One electron on the bare nuclei of C₃H₈Si (SMILES C/C=C/[SiH3])

The 12 nuclei of C₃H₈Si are fixed by this idealized Z-matrix, in bohr and degrees:
C1
C2 C1 2.85
C3 C2 2.55 C1 124
Si4 C3 3.45 C2 126 C1 180
H5 C1 2.05 C2 110 C3 −120
H6 C1 2.05 C2 112 C3 0
H7 C1 2.05 C2 110 C3 120
H8 C2 2.05 C1 116 H5 60
H9 C3 2.05 C2 120 C1 0
H10 Si4 2.8 C3 110 C2 0
H11 Si4 2.8 C3 110 C2 −120
H12 Si4 2.8 C3 110 C2 120
One nonrelativistic electron in ℝ³ has H = −½Δ − Σ Zᵢ/rᵢ in atomic units. We enclose the deepest levels of this ion, C₃H₈Si³⁹⁺.

Bounds are rounded outwards (lower ones down, upper ones up). Percentages come from the printed numbers.

Near a nucleus Z, the other 11 attract by Φ + U₁ + U₂ + …, where the multipole Uₗ has the angular mean square (Mₗrˡ)²/(2l+1), so M₁ is the field. Its 1s level should be near e = −Z²/2 − Φ. Distances are shown rounded, but all sums use them unrounded.
Si4: Φ = 6/8.04 + 6/5.36 + 6/3.45 + 2×1/9.16 + 1/8.50 + 1/5.69 + 1/4.68 + 3×1/2.8 ≈ 5.401, so e ≈ −103.401. The fields, 0.50 from C3, 0.21 from C2, 0.13 from H10, 0.13 from H11 and 7 more, combine to M₁ = 0.765; M₂ = 0.158 and M₃ = 0.077.

Cutting space into disjoint balls and their exterior, with Neumann conditions, lowers every level. For a nucleus alone in a ball of radius d, the slopes of hydrogen's regular s and p solutions at Zd give floors, in units of Z²: Si (d = 1) has its first two levels above −0.501×196 and −0.127×196; C (d = 0.8) has no level under −0.509×36; H (d = 0.6) has no level under −2.557. In Si4's ball the others attract by at most Σ Z/(distance − 1) ≈ 6/7.04 + 6/4.36 + 6/2.45 + 2×1/8.16 + 1/7.50 + 1/4.69 + 1/3.68 + 3×1/1.8, which rounds up to 7.3. The exterior's potential is harmonic, so it is lowest on some ball's surface. For each ball, here are that attraction, the floors under its first two levels, and the floor under the potential on its surface.
ball | others | first | second | surface
C1 | 9.7 | −28.1 | – | −17.2
C2 | 12.0 | −30.4 | – | −19.5
C3 | 12.7 | −31.1 | – | −20.2
Si4 | 7.3 | −105.5 | −32.2 | −21.3
H9 (the worst H) | 12.0 | −14.6 | – | −13.7
So at most one level lies under ρ = −32.2, set by Si4's second level, and the ground energy is at least −105.5, against −800 for the united atom. The balls tried give no ρ a full hartree above the 1s levels of C, so those aren't enclosed.

With that count, Temple's lower bound lies about σ²/(−32.2 − e) under the energy of a trial function with variance σ². A plain 1s has σ² ≈ M₁²/Z² + 9M₂²/2Z⁴ + 45M₃²/Z⁶. The factor 1 + Σ Uₗ(1/(lZ²) + r/((l+1)Z)), over l ≤ L, cancels those multipoles and gains about 9M₁²/4Z⁴ + 15M₂²/2Z⁶ + 525M₃²/8Z⁸.
Si4: σ² ≈ 0.765²/196 + 0.158²/8537 + 0.077²/167323 ≈ 0.0030, and with every remainder bounded it is at most 0.0030, costing 0.0030/71.2 = 4.2×10⁻⁵. Polarizing gains 3.4×10⁻⁵ + 2.5×10⁻⁸ + 2.6×10⁻¹⁰, and leaves σ² ≤ 3.2×10⁻⁶, 4.6×10⁻⁸, 8.7×10⁻⁹ for L = 1, 2, 3.

Temple's and Ritz's bounds take 0.1 s of interval arithmetic. The table has the level's enclosure without polarization, its widths before rounding as L grows, and the best enclosure.
level | near | L=0 | widths at L=1, 2, 3 | best | width/Φ
1 | Si4 | [−103.401293, −103.401250] | 4×10⁻⁸, 6×10⁻¹⁰, 1×10⁻¹⁰ | [−103.401284704, −103.401284703] | 2×10⁻⁸%

To more digits Si4's e is in [−103.4012505, −103.4012504], so level 1 lies between 3.42×10⁻⁵ and 3.44×10⁻⁵ below it. The balls' −105.5 was 2.0% too low.